Order of two Bloch levels at M in a square lattice with plane group p4

A particle in the infinite continuum has H = −∇² + V, with

V = C₁ + 0.6 C₂ − 0.4 C₃ + 0.8 C₄
C₁ = cos x + cos y
C₂ = cos 2x + cos 2y
C₃ = cos(2x + y) + cos(x − 2y)
C₄ = cos(2x − y) + cos(x + 2y)

Lengths are in units of a/2π and energies of (2πħ/a)²/2m, for a square of side a. Reciprocal vectors G = (h, j) have integer entries, and |G|² = h² + j².

At Bloch vector k = (1/2, 1/2), sector A is even under (x, y) → (−y, x). Sector B is odd under (−y, x). Bound their lowest levels, E_A and E_B, and Δ = E_B − E_A.

Bounds are rounded outwards (lower ones down, upper ones up). Percentages, and bounds on Δ for this V, come from the printed numbers.

Term by term V ≥ −(1×2 + 0.6×2 + 0.4×2 + 0.8×2) = −5.6, and subdividing the cell proves V ≥ v = −2.48.

Sector A has symmetrized waves of kinetic energy 0.5, 2.5, 2.5, …, of which twelve are needed.

function | kinetic energy t | mean square
f₁ = cos(x/2) cos(y/2) | 0.5 | 1/4
f₂ = cos(3x/2 + y/2) + cos(x/2 − 3y/2) | 2.5 | 1
f₃ = cos(3x/2 − y/2) + cos(x/2 + 3y/2) | 2.5 | 1
f₄ = cos(3x/2) cos(3y/2) | 4.5 | 1/4
f₅ = cos(5x/2 + y/2) + cos(x/2 − 5y/2) | 6.5 | 1
f₆ = cos(5x/2 − y/2) + cos(x/2 + 5y/2) | 6.5 | 1
f₇ = cos(5x/2 + 3y/2) + cos(3x/2 − 5y/2) | 8.5 | 1
f₈ = cos(5x/2 − 3y/2) + cos(3x/2 + 5y/2) | 8.5 | 1
f₉ = cos(7x/2 + y/2) + cos(x/2 − 7y/2) | 12.5 | 1
f₁₀ = cos(7x/2 − y/2) + cos(x/2 + 7y/2) | 12.5 | 1
f₁₁ = cos(5x/2) cos(5y/2) | 12.5 | 1/4
f₁₂ = cos(7x/2 − 3y/2) + cos(3x/2 + 7y/2) | 14.5 | 1

C₁f₁ = f₁ + (1/4) f₂ + (1/4) f₃
C₂f₁ = (1/4) f₂ + (1/4) f₃ + (1/4) f₅ + (1/4) f₆
C₃f₁ = (1/4) f₂ + (1/2) f₄ + (1/4) f₅ + (1/4) f₇
C₄f₁ = (1/4) f₃ + (1/2) f₄ + (1/4) f₆ + (1/4) f₈
Vf₁ = f₁ + 0.3 f₂ + 0.6 f₃ + 0.2 f₄ + 0.05 f₅ + 0.35 f₆ − 0.1 f₇ + 0.2 f₈
C₁f₃ = f₁ + (1/2) f₂ + f₄ + (1/2) f₆
C₂f₃ = f₁ + f₄ + (1/2) f₇ + (1/2) f₁₀
C₃f₃ = f₃ + (1/2) f₉ + f₁₁
C₄f₃ = f₁ + (1/2) f₅ + (1/2) f₇ + (1/2) f₁₂
Vf₃ = 2.4 f₁ + 0.5 f₂ − 0.4 f₃ + 1.6 f₄ + 0.4 f₅ + 0.5 f₆ + 0.7 f₇ − 0.2 f₉ + 0.3 f₁₀ − 0.4 f₁₁ + 0.4 f₁₂

So f₁ has energy θ = 0.5 + 1 = 1.5, and squared couplings (after normalization) w₂ = 0.3²×4 = 0.36, w₃ = 0.6²×4 = 1.44, w₄ = 0.2² = 0.04, w₅ = 0.05²×4 = 0.01, w₆ = 0.35²×4 = 0.49, w₇ = 0.1²×4 = 0.04 and w₈ = 0.2²×4 = 0.16. Orthogonal to f₁ and f₃, H ≥ t + v ≥ 2.5 − 2.48 = 0.02. So E = −0.22 is a lower bound if the Schur complement of H − E on f₁ and f₃ is nonnegative. Each other function lowers that by at most the product of its couplings over t + v − E, which leaves 1/4 × [[a, b], [b, c]], with
a = 1.72 − 0.36/0.24 − 0.04/2.24 − 0.5/4.24 − 0.2/6.24 ≥ 0.052
c = 9.28 − 1/0.24 − 2.56/2.24 − 1.64/4.24 − 1.96/6.24 − 0.68/10.24 − 0.64/12.24 ≥ 3.15
|b| = |2.4 − 0.6/0.24 − 0.32/2.24 − 0.78/4.24 + 0.28/6.24| ≤ 0.382
As a > 0 and ac ≥ b², E_A ≥ −0.22. From above, f₁ + u f₃ has energy (1.5 + 4.8 u + 8.4 u²)/(1 + 4 u²), and u = −0.39 gives E_A ≤ 0.57.

Sector B starts at t = 0.5, 2.5, 2.5, …, of which twelve are needed.

function | t | mean square
g₁ = sin(x/2) sin(y/2) | 0.5 | 1/4
g₂ = cos(3x/2 + y/2) − cos(x/2 − 3y/2) | 2.5 | 1
g₃ = cos(3x/2 − y/2) − cos(x/2 + 3y/2) | 2.5 | 1
g₄ = sin(3x/2) sin(3y/2) | 4.5 | 1/4
g₅ = cos(5x/2 + y/2) − cos(x/2 − 5y/2) | 6.5 | 1
g₆ = cos(5x/2 − y/2) − cos(x/2 + 5y/2) | 6.5 | 1
g₇ = cos(5x/2 + 3y/2) − cos(3x/2 − 5y/2) | 8.5 | 1
g₈ = cos(5x/2 − 3y/2) − cos(3x/2 + 5y/2) | 8.5 | 1
g₉ = cos(7x/2 + y/2) − cos(x/2 − 7y/2) | 12.5 | 1
g₁₀ = cos(7x/2 − y/2) − cos(x/2 + 7y/2) | 12.5 | 1
g₁₁ = sin(5x/2) sin(5y/2) | 12.5 | 1/4
g₁₂ = cos(7x/2 − 3y/2) − cos(3x/2 + 7y/2) | 14.5 | 1

C₁g₁ = −g₁ − (1/4) g₂ + (1/4) g₃
C₂g₁ = (1/4) g₂ − (1/4) g₃ − (1/4) g₅ + (1/4) g₆
C₃g₁ = −(1/4) g₂ − (1/2) g₄ + (1/4) g₅ − (1/4) g₇
C₄g₁ = (1/4) g₃ − (1/2) g₄ − (1/4) g₆ + (1/4) g₈
Vg₁ = −g₁ + 0.3 g₃ − 0.2 g₄ − 0.25 g₅ − 0.05 g₆ + 0.1 g₇ + 0.2 g₈
C₁g₃ = g₁ + (1/2) g₂ + g₄ + (1/2) g₆
C₂g₃ = −g₁ − g₄ − (1/2) g₇ + (1/2) g₁₀
C₃g₃ = −g₃ + (1/2) g₉ + g₁₁
C₄g₃ = g₁ − (1/2) g₅ + (1/2) g₇ + (1/2) g₁₂
Vg₃ = 1.2 g₁ + 0.5 g₂ + 0.4 g₃ + 0.4 g₄ − 0.4 g₅ + 0.5 g₆ + 0.1 g₇ − 0.2 g₉ + 0.3 g₁₀ − 0.4 g₁₁ + 0.4 g₁₂

Here θ = 0.5 − 1 = −0.5, and w₃ = 0.3²×4 = 0.36, w₄ = 0.2² = 0.04, w₅ = 0.25²×4 = 0.25, w₆ = 0.05²×4 = 0.01, w₇ = 0.1²×4 = 0.04 and w₈ = 0.2²×4 = 0.16. Keeping g₁ and g₃, with E = −0.707 below 2.5 − 2.48:
a = 0.207 − 0.04/2.727 − 0.26/4.727 − 0.2/6.727 ≥ 0.1075
c = 14.428 − 1/0.727 − 0.16/2.727 − 1.64/4.727 − 0.04/6.727 − 0.68/10.727 − 0.64/12.727 ≥ 12.5272
|b| = |1.2 + 0.08/2.727 − 0.3/4.727 − 0.04/6.727| ≤ 1.16
As a > 0 and ac ≥ b², E_B ≥ −0.707. From above, g₁ + u g₃ has energy (−0.5 + 2.4 u + 11.6 u²)/(1 + 4 u²), and u = −0.086 gives E_B ≤ −0.602.

So far −1.277 ≤ Δ ≤ −0.382, which already puts B lower. Now let P project on a sector's n functions of least kinetic energy, listed above or not. Ritz's upper bound ignores the rest. Schur's lower bound keeps the couplings to them, but lowers V to −2.48 among them. Aronszajn's lowers W = V + 2.48 ≥ 0 to WP(PWP)⁻¹PW, and also bounds the second level, which Temple's inequality needs.

sector | n | Ritz (upper) | Schur | Aronszajn | Temple | (upper − best lower)/splitting | time
A | 1 | 1.50 | −0.82 | −0.42 | no bound | 174% | 4 ms
A | 3 | 0.56 | 0.32 | 0.37 | −0.05 | 17% | 4 ms
A | 8 | 0.448 | 0.430 | 0.431 | 0.346 | 1.5% | 4 ms
A | 19 | 0.43336 | 0.43321 | 0.43321 | 0.43151 | 0.014% | 5 ms
A | 43 | 0.43322585 | 0.43322584 | 0.43322584 | 0.43322572 | 9.1×10⁻⁷% | 7 ms
B | 1 | −0.50 | −0.97 | −0.88 | −2.16 | 35% | 3 ms
B | 3 | −0.605 | −0.697 | −0.690 | −0.837 | 7.7% | 2 ms
B | 8 | −0.6662 | −0.6675 | −0.6674 | −0.6743 | 0.11% | 3 ms
B | 19 | −0.667199 | −0.667240 | −0.667239 | −0.667666 | 0.0036% | 3 ms
B | 43 | −0.66723556 | −0.66723557 | −0.66723557 | −0.66723558 | 9.1×10⁻⁷% | 4 ms

Hence −1.10046142 ≤ Δ ≤ −1.10046140, and B is lower. Among all the levels at this k (uncertified), E_A is band 4 and E_B is band 1.

First-order perturbation theory gives Δ = −2. Second order gives 1.5 − 1.8/2 − 0.04/4 − 0.5/6 − 0.2/8 ≈ 0.4817 for A, which is provably too high, by about 4.4% of |Δ|. For B it gives −0.5 − 0.36/2 − 0.04/4 − 0.26/6 − 0.2/8 ≈ −0.7583, which is provably too low, by about 8.3% of |Δ|.

With λV in place of V, the two unrounded second-order sums predict Δ ≈ −2 λ + 0.76 λ².

λ | predicted | certified Δ
−1 | 2.76 | [2.28, 2.29]
0.25 | −0.453 | [−0.448, −0.447]
0.5 | −0.810 | [−0.775, −0.774]
1 | −1.24 | [−1.11, −1.10]
2 | −0.960 | [−1.17, −1.16]
4 | 4.16 | [−0.847, −0.846]